Shooting with a truncated series for a quartic-plus-sextic potential in two dimensions

(a) A particle in two dimensions has H = −∇² + V with V = r⁶/2 + 2r⁴ (ħ²/2m = 1). E₀ is its lowest energy with angular momentum ℓ = 2. Enclose E₀ with a few terms of a Taylor series.
(b) As in (a), with V = r⁶ + 2r⁴.
(c) As in (a), with V = 2r⁶ + 2r⁴.

(a) Writing ψ = r²e^(2iθ)f(r) makes f a radial function in 6 dimensions, with ∇²f = f″ + 5f′/r and weight r⁵.

Solve (H − E)Pφ = 0 by a series P = Σcₙrⁿ with c₀ = 1, and cut it off, leaving (H − E)Pφ = Rφ. If P > 0 and R ≥ 0, Barta's inequality gives E₀ ≥ E. If R ≤ 0 up to a first zero of P, then Pφ cut off there is a trial state, and E₀ ≤ E.

With E = 11 and φ = e^(−7r²/4), n(n + 4)cₙ = (7n − 4)cₙ₋₂ − (49/4)cₙ₋₄ + 2cₙ₋₆ + (1/2)cₙ₋₈. So c₂ = 10/12 = 5/6 and c₄ = (20 − 49/4)/32 = 31/128. Stopping there,
  P = 31r⁴/128 + 5r²/6 + 1 > 0
  R = 31r¹⁰/256 + 173r⁸/192 − 1229r⁶/1536 + 191r⁴/192 = r⁴(r² − 1)²(31r²/256 + 191/192) + 19r⁸/128 + 547r⁶/512 ≥ 0
so E₀ ≥ 11.

With E = 12 and φ = e^(−5r²/4), n(n + 4)cₙ = (5n − 7)cₙ₋₂ − (25/4)cₙ₋₄ + 2cₙ₋₆ + (1/2)cₙ₋₈. So c₂ = 3/12 = 1/4, c₄ = (13/4 − 25/4)/32 = −3/32, c₆ = (−69/32 − 25/16 + 2)/60 = −11/384 and c₈ = (−121/128 + 75/128 + 1/2 + 1/2)/96 = 41/6144. Stopping there,
  P = 41r⁸/6144 − 11r⁶/384 − 3r⁴/32 + r²/4 + 1 = (r² − 9/2)²(41r⁴/6144 + 193r²/6144 + 4/81) + 2953r⁴/663552 + 4301r²/73728 > 0
  R = 41r¹⁴/12288 − r¹²/1024 − 1195r¹⁰/8192 + 2479r⁸/6144 = r⁸(r² − 4)²(41r²/12288 + 2479/98304) + 49r¹²/98304 + 61r¹⁰/24576 ≥ 0
so E₀ ≥ 12.

With E = 14 and φ = e^(−5r²/4), n(n + 4)cₙ = (5n − 9)cₙ₋₂ − (25/4)cₙ₋₄ + 2cₙ₋₆ + (1/2)cₙ₋₈. So c₂ = 1/12 and c₄ = (11/12 − 25/4)/32 = −1/6. Stopping there,
  P(2) = 1 + 1/3 − 8/3 < 0
  −R = r¹⁰/12 + 7r⁸/24 − 41r⁶/24 + 97r⁴/48 = r⁴(r² − 2)²(r²/12 + 1/2) + (1/8)r⁴(r² − 1/6)² + 5r⁴/288 ≥ 0 up to r = 2
so E₀ ≤ 14.

So 12.00 ≤ E₀ ≤ 14.00, a gap of 16% of the height above the bottom of the well. Numerically (uncertified) E₀ ≈ 12.595. On the same scale the lower bounds 11.00 and 12.00 miss it by 13% and 4.7%, and the upper by 11%.

(b) With E = 12 and φ = e^(−2r²), n(n + 4)cₙ = (8n − 4)cₙ₋₂ − 16cₙ₋₄ + 2cₙ₋₆ + cₙ₋₈. So c₂ = 12/12 = 1 and c₄ = (28 − 16)/32 = 3/8. Stopping there,
  P = 3r⁴/8 + r² + 1 > 0
  R = 3r¹⁰/8 + 7r⁸/4 − 3r⁶ + 5r⁴/2 = r⁴(r² − 1)²(3r²/8 + 5/2) + 13r⁶/8 ≥ 0
so E₀ ≥ 12.

With E = 14 and φ = e^(−7r²/4), n(n + 4)cₙ = (7n − 7)cₙ₋₂ − (49/4)cₙ₋₄ + 2cₙ₋₆ + cₙ₋₈. So c₂ = 7/12, c₄ = (49/4 − 49/4)/32 = 0 and c₆ = (−343/48 + 2)/60 = −247/2880. Stopping there,
  P(2) = 1 + 7/3 − 247/45 < 0
  −R = 247r¹²/2880 + 247r¹⁰/1440 − 18823r⁸/11520 + 5863r⁶/2880 = r⁶(r² − 2)²(247r²/2880 + 479/960) + r¹⁰/64 + 217r⁸/11520 + 23r⁶/576 ≥ 0 up to r = 2
so E₀ ≤ 14.

So 12.00 ≤ E₀ ≤ 14.00, a gap of 15% of the height above the bottom of the well. Numerically (uncertified) E₀ ≈ 13.535. On the same scale the lower bound misses it by 11%, and the upper by 3.4%.

(c) With E = 13 and φ = e^(−9r²/4), n(n + 4)cₙ = (9n − 4)cₙ₋₂ − (81/4)cₙ₋₄ + 2cₙ₋₆ + 2cₙ₋₈. So c₂ = 14/12 = 7/6 and c₄ = (112/3 − 81/4)/32 = 205/384. Stopping there,
  P = 205r⁴/384 + 7r²/6 + 1 > 0
  R = 205r¹⁰/192 + 653r⁸/192 − 9949r⁶/1536 + 973r⁴/192 = r⁴(r² − 1)²(205r²/192 + 973/192) + 15r⁸/32 + 3979r⁶/1536 ≥ 0
so E₀ ≥ 13.

With E = 16 and φ = e^(−3r²/2), n(n + 4)cₙ = (6n − 10)cₙ₋₂ − 9cₙ₋₄ + 2cₙ₋₆ + 2cₙ₋₈. So c₂ = 2/12 = 1/6 and c₄ = (7/3 − 9)/32 = −5/24. Stopping there,
  P(2) = 1 + 2/3 − 10/3 < 0
  −R = 5r¹⁰/12 + r⁸/12 − 101r⁶/24 + 59r⁴/12 = r⁴(r² − 5/3)²(5r²/12 + 17/36) + r⁴(r² − 91/48)² + 223r⁴/20736 ≥ 0 up to r = 2
so E₀ ≤ 16.

So 13.0 ≤ E₀ ≤ 16.0, a gap of 20% of the height above the bottom of the well. Numerically (uncertified) E₀ ≈ 14.92. On the same scale the lower bound misses it by 13%, and the upper by 7.2%.